Frustrating spins 1/2 and 3/2 on a polyhedron of 4 triangles, 1 quadrilateral and 2 pentagons

Sites 1, 2, 3, 5, 7, 8 have spin s = 1/2; sites 4, 6 have spin s = 3/2. H = Σ J Sᵢ·Sⱼ over 13 bonds:
J = 3 on 3–4, 3–6, 4–5, 5–6
J = 2 on 1–2, 1–3, 5–7, 7–8
J = x on 1–4, 2–3, 2–8, 5–8, 6–7
As x rises from 0, bound the first point x* at which the ground state's total spin changes.

Bounds are rounded outwards (lower ones down, upper ones up), and the intercepts and slopes of the states' lines are rounded up. Percentages come from the printed bounds.

Write H = A + xB. For x ≤ 0, Lieb–Mattis applies to the sublattices {1,4,6,7} and {2,3,5,8}, of spins 2×1/2 + 2×3/2 = 4 and 4×1/2 = 2, so S = 2. Let E be the lowest energy with S = 2, and F that of the other 6 sectors. Certified diagonalization (<0.1 s) gives, at x = 0:
S | multiplets | energy ≥ | slope ⟨B⟩ ≤
0 | 20 | −10.001 | −1.249
1 | 49 | −12.672 | −0.146
2 | 55 | −15.279 | 0.957
3 | 42 | −13.615 | 1.358
4 | 22 | −11.892 | 1.355
5 | 7 | −1.838 | 1.816
The one sector left out has energy ≥ 10.999.

Split B into solvable pieces, with S(…) summing spins:
  0.5 S₂·S(3,8) ≥ −0.5×(1/2)×(1 + 1) = −0.5; likewise S₈·S(2,5)
  S₁·S₄ ≥ −(1/2)×(3/2 + 1) = −1.25; likewise S₆·S₇
  0.5 S₂·S₃ ≥ −0.5×(1/2)×(1/2 + 1) = −0.375; likewise S₅·S₈
Pairs in several pieces get their full J: 2×0.5 = 1 on 2–3, 2–8 (and pairs equivalent by symmetry). So B ≥ −2×0.5 − 2×1.25 − 2×0.375 = −4.25. By Weyl, F ≥ −13.615 − 4.25x while E's state at x = 0 gives E ≤ −15.278 + 0.957x, so x* ≥ 1.663/5.207 ≥ 0.319.

E and F are concave, so they lie above their chords and below their states' lines ⟨A⟩ + x⟨B⟩. The spin holds while one of E's lines is under F's chords, and has changed once one of F's lines is under E's chords. A coarse scan first finds the spin changed at x = 2, so start there.
x = 2: E ≥ −17.296 with line −12.739 − 2.277x, and F ≥ −17.442 (S = 1) with line −11.114 − 3.163x.
  −15.278 + 0.957x minus F's chord is −1.663 at 0 and 4.078 at 2, so x* ≥ 2×1.663/5.741 ≥ 0.57.
  −11.114 − 3.163x minus E's chord is 4.165 at 0 and −0.144 at 2, so x* ≤ 2×4.165/4.309 ≤ 1.94.
x = 1: E ≥ −15.456 with line −14.22 − 1.234x, and F ≥ −14.426 (S = 1) with line −11.672 − 2.752x.
  [0, 1] is safe: at worst, where two of E's lines meet at 1.058/2.191, −14.815 < −14.007.
  −12.739 − 2.277x minus F's chord is −0.59 at 1 and 0.149 at 2, so x* ≥ 1 + 1×0.59/0.739 ≥ 1.798.
  −11.114 − 3.163x minus E's chord is 1.179 at 1 and −0.144 at 2, so x* ≤ 1 + 1×1.179/1.323 ≤ 1.892.
x = 1.85: E ≥ −16.961 with line −12.931 − 2.177x, and F ≥ −16.97 (S = 1) with line −11.167 − 3.136x.
  −12.931 − 2.177x minus F's chord is −0.682 at 1 and 0.01155 at 1.85, so x* ≥ 1 + 0.85×0.682/0.69355 ≥ 1.8358.
  −11.167 − 3.136x minus E's chord is 1.153 at 1 and −0.0076 at 1.85, so x* ≤ 1 + 0.85×1.153/1.1606 ≤ 1.8445.
x = 1.84: E ≥ −16.9393 with line −12.9451 − 2.1707x, and F ≥ −16.9379 (S = 1) with line −11.1712 − 3.134x.
  [1, 1.84] is safe: at worst, at 1.84, −16.939 < −16.938.
  −12.9451 − 2.1707x minus F's chord is −0.001288 at 1.84 and 0.009105 at 1.85, so x* ≥ 1.84 + 0.01×0.001288/0.010393 ≥ 1.8412.
  −11.1712 − 3.134x minus E's chord is 0.00154 at 1.84 and −0.0081 at 1.85, so x* ≤ 1.84 + 0.01×0.00154/0.00964 ≤ 1.8416.

So 1.8412 ≤ x* ≤ 1.8416. The width is 0.022% of the lower end, and Weyl's bound reached 17% of that end. To first order in x, S = 1 would cross at (−12.672 + 15.279)/(0.957 + 0.146) ≈ 2.36. Classical spins start to cant near 0.239. Further diagonalization finds a ground state with S = 1 at x = 1.85, 2, 3, 4, 6 and 10; S = 2 at x = 20.